Casimir bounds for spins 1 on a centred wheel with 12 spokes

All 13 sites have spin s = 1. H = Σ J Sᵢ·Sⱼ over 24 bonds:
J = 4 on 1–2, 1–12, 2–3, 3–4, 4–5, 5–6, 6–7, 7–8, 8–9, 9–10, 10–11, 11–12
J = −1 on 1–13, 2–13, 3–13, 4–13, 5–13, 6–13, 7–13, 8–13, 9–13, 10–13, 11–13, 12–13
Bound E₀, the lowest of its 1,594,323 energies, by splitting H into solvable pieces.

Bounds are rounded outwards (lower ones down, upper ones up). Gaps, the slack and its shares come from the printed numbers.

If H is a sum of pieces, E₀ is at least the sum of their lowest eigenvalues. S(A) sums the spins on the sites A, so S(A)² = Σ s(s+1) + 2Σ Sᵢ·Sⱼ. Two such spins of sizes a and b, coupled to c (written a ⊗ b → c), have S(A)·S(B) = [c(c+1) − a(a+1) − b(b+1)]/2. Images are under the 24 symmetries generated by (2 12)(3 11)(4 10)(5 9)(6 8) and (1 2 3 4 5 6 7 8 9 10 11 12).

Minimizing each bond, E₀ ≥ −12×4×1×(1 + 1) − 12×1×1 = −108. That would need S₁·S(2,12) = −2×2 = −4, below its minimum −3.

A star is a site with some of its neighbours. A linear program shares the couplings among stars:
  2 S₁·S(2,12) ≥ −2×1×(2 + 1) = −6 [12 images]
  −S₁·S₁₃ ≥ −1×1 = −1 [12 images]
Pairs in several pieces get their full J: 2×2 = 4 on 1–2 (and pairs equivalent by symmetry). So E₀ ≥ −12×6 − 12×1 = −84. Triangles such as S(1,2,13)² gain nothing. Bicliques such as S(1,3)·S(2,13) gain nothing.

S(A)², S(B)² and S(A)·S(B) commute, so mixed pieces are solvable too, bonded or not:
  −0.11 S₁₃·S(1…6) + 0.02 S(1…6)² is least at 1 ⊗ 2 → 3: −0.11×2 + 0.02×6 = −0.1 [12 images]
  −0.02 S(1,2,3)·S(5,11,13) + 0.015 S(1,2,3)² is least at 2 ⊗ 3 → 5: −0.02×6 + 0.015×6 = −0.03 [12 images]
  −0.02 S(1,13)·S(3,4,5,6) + 0.02 S(3,4,5,6)² is least at 2 ⊗ 1 → 3: −0.02×2 + 0.02×2 = 0 [24 images]
  −0.06 S(1,2)·S(4,11,13) + 0.09 S(1,2)² is least at 1 ⊗ 3 → 4: −0.06×3 + 0.09×2 = 0 [12 images]
  1.66 S₁·S(2,12) − 0.075 S(2,12)² is least at 1 ⊗ 2 → 1: 1.66×(−3) − 0.075×6 = −5.43 [12 images]
Pairs in several pieces get their full J: 2×1.66 + 0.18 + 11×0.04 + 2×0.03 = 4 on 1–2; 8×0.04 + 0.03 − 4×0.02 − 2×0.06 − 0.15 = 0 on 1–3; 5×0.04 − 4×0.02 − 2×0.06 = 0 on 1–4; 2×0.04 − 4×0.02 = 0 on 1–5; 0.04 − 2×0.02 = 0 on 1–6; −11×0.02 − 2×0.06 − 6×0.11 = −1 on 1–13 (and pairs equivalent by symmetry). Subtract the squares' s(s+1) terms, 4.26×2 = 8.52. So E₀ ≥ −12×0.1 − 12×0.03 − 12×5.43 − 8.52 = −75.24.

Any state's mean energy bounds E₀ from above. A collinear state with 2, 4, 6, 8, 10, 12 down frustrates 2–13, 4–13, 6–13, 8–13, 10–13, 12–13 and gives −12×4 − 6×1 + 6×1 = −48. In a coupled state Sᵢ acts as gᵢS(A) (projection theorem), with g = 1 at first. Joining A to B adds the energy K times the product S(A)·S(B), where K = Σ J gᵢgⱼ over the bonds between them:
  Align S(7,9) to 2: g = 1/2.
  Align S(10,12) to 2: g = 1/2.
  S(7,9) with S₈, 2 ⊗ 1 → 1: product (2 − 6 − 2)/2 = −3, K = 2×4×(1/2) = 4, energy −12; g scales by (6 − 3)/2 = 3/2 and −1/2.
  S(10,12) with S₁₁, 2 ⊗ 1 → 1: product (2 − 6 − 2)/2 = −3, K = 2×4×(1/2) = 4, energy −12; g scales by (6 − 3)/2 = 3/2 and −1/2.
  S₂ with S(10,11,12), 1 ⊗ 1 → 2: product (6 − 2 − 2)/2 = 1, K = 0, energy 0; g scales by 1/2 and 1/2.
  S₁ with S(2,10,11,12), 1 ⊗ 2 → 1: product (2 − 2 − 6)/2 = −3, K = 4×(1/2) + 4×(3/8) = 3.5, energy −10.5; g scales by (2 − 3)/2 = −1/2 and 3/2.
  S(1,2,10,11,12) with S₄, 1 ⊗ 1 → 2: product (6 − 2 − 2)/2 = 1, K = 0, energy 0; g scales by 1/2 and 1/2.
  S(1,2,4,10,11,12) with S₃, 2 ⊗ 1 → 1: product (2 − 6 − 2)/2 = −3, K = 4×(3/8) + 4×(1/2) = 3.5, energy −10.5; g scales by (6 − 3)/2 = 3/2 and −1/2.
  S₅ with S(7,8,9), 1 ⊗ 1 → 2: product (6 − 2 − 2)/2 = 1, K = 0, energy 0; g scales by 1/2 and 1/2.
  S(5,7,8,9) with S₆, 2 ⊗ 1 → 1: product (2 − 6 − 2)/2 = −3, K = 4×(1/2) + 4×(3/8) = 3.5, energy −10.5; g scales by (6 − 3)/2 = 3/2 and −1/2.
  S(1,2,3,4,10,11,12) with S(5…9), 1 ⊗ 1 → 0: product (0 − 2 − 2)/2 = −2, K = 4×(3/4)×(3/4) + 4×(27/64)×(9/16) = 819/256, energy −819/128.
So E₀ ≤ −2×12 − 3×10.5 − 819/128 = −7923/128, with S = 1 carried by S₁₃.

method | certified E₀ | relative gap to −67.478
24 bonds | ≥ −108.000 | 60%
+ 4131 stars | ≥ −84.000 | 24%
+ 12 triangles | ≥ −84.000 | 24%
+ 12 bicliques | ≥ −84.000 | 24%
72 pieces as above | ≥ −75.240 | 12%
best mixed pieces found on pairs, ≤ 6 connected sites, stars or bicliques (0.2 s) | ≥ −74.751 | 11%
SDP, ⟨O†O⟩ ≥ 0 for O linear in the spins (7 moments, <0.1 s) | ≥ −96.751 | 43%
SDP, O quadratic (170 moments, 0.3 s) | ≥ −68.343 | 1.3%
collinear | ≤ −48.000 | 29%
coupled | ≤ −61.898 | 8.3%
matrix-product state (80 multiplets kept, S = 1, 2 s) | ≤ −67.478 | 0

Uncertified ⟨Sᵢ·Sⱼ⟩, averaged over images, in the matrix-product state (coupled state in brackets): −1.406 (−1.290) on 1–2, 0.000 (0.000) on 1–13. The last split's slack, −67.478 + 75.24 = 7.762, divides among its pieces by how far their means in that state (from unrounded correlations) exceed their minima:
piece | mean | minimum | share with images
1.66 S₁·S(2,12) − 0.075 S(2,12)² | −5.084 | −5.43 | 53%
−0.11 S₁₃·S(1…6) + 0.02 S(1…6)² | 0.03 | −0.1 | 20%
−0.06 S(1,2)·S(4,11,13) + 0.09 S(1,2)² | 0.090 | 0 | 14%
−0.02 S(1,13)·S(3,4,5,6) + 0.02 S(3,4,5,6)² | 0.024 | 0 | 7%
−0.02 S(1,2,3)·S(5,11,13) + 0.015 S(1,2,3)² | 0.003 | −0.03 | 5%
Rounding makes the shares total 99%.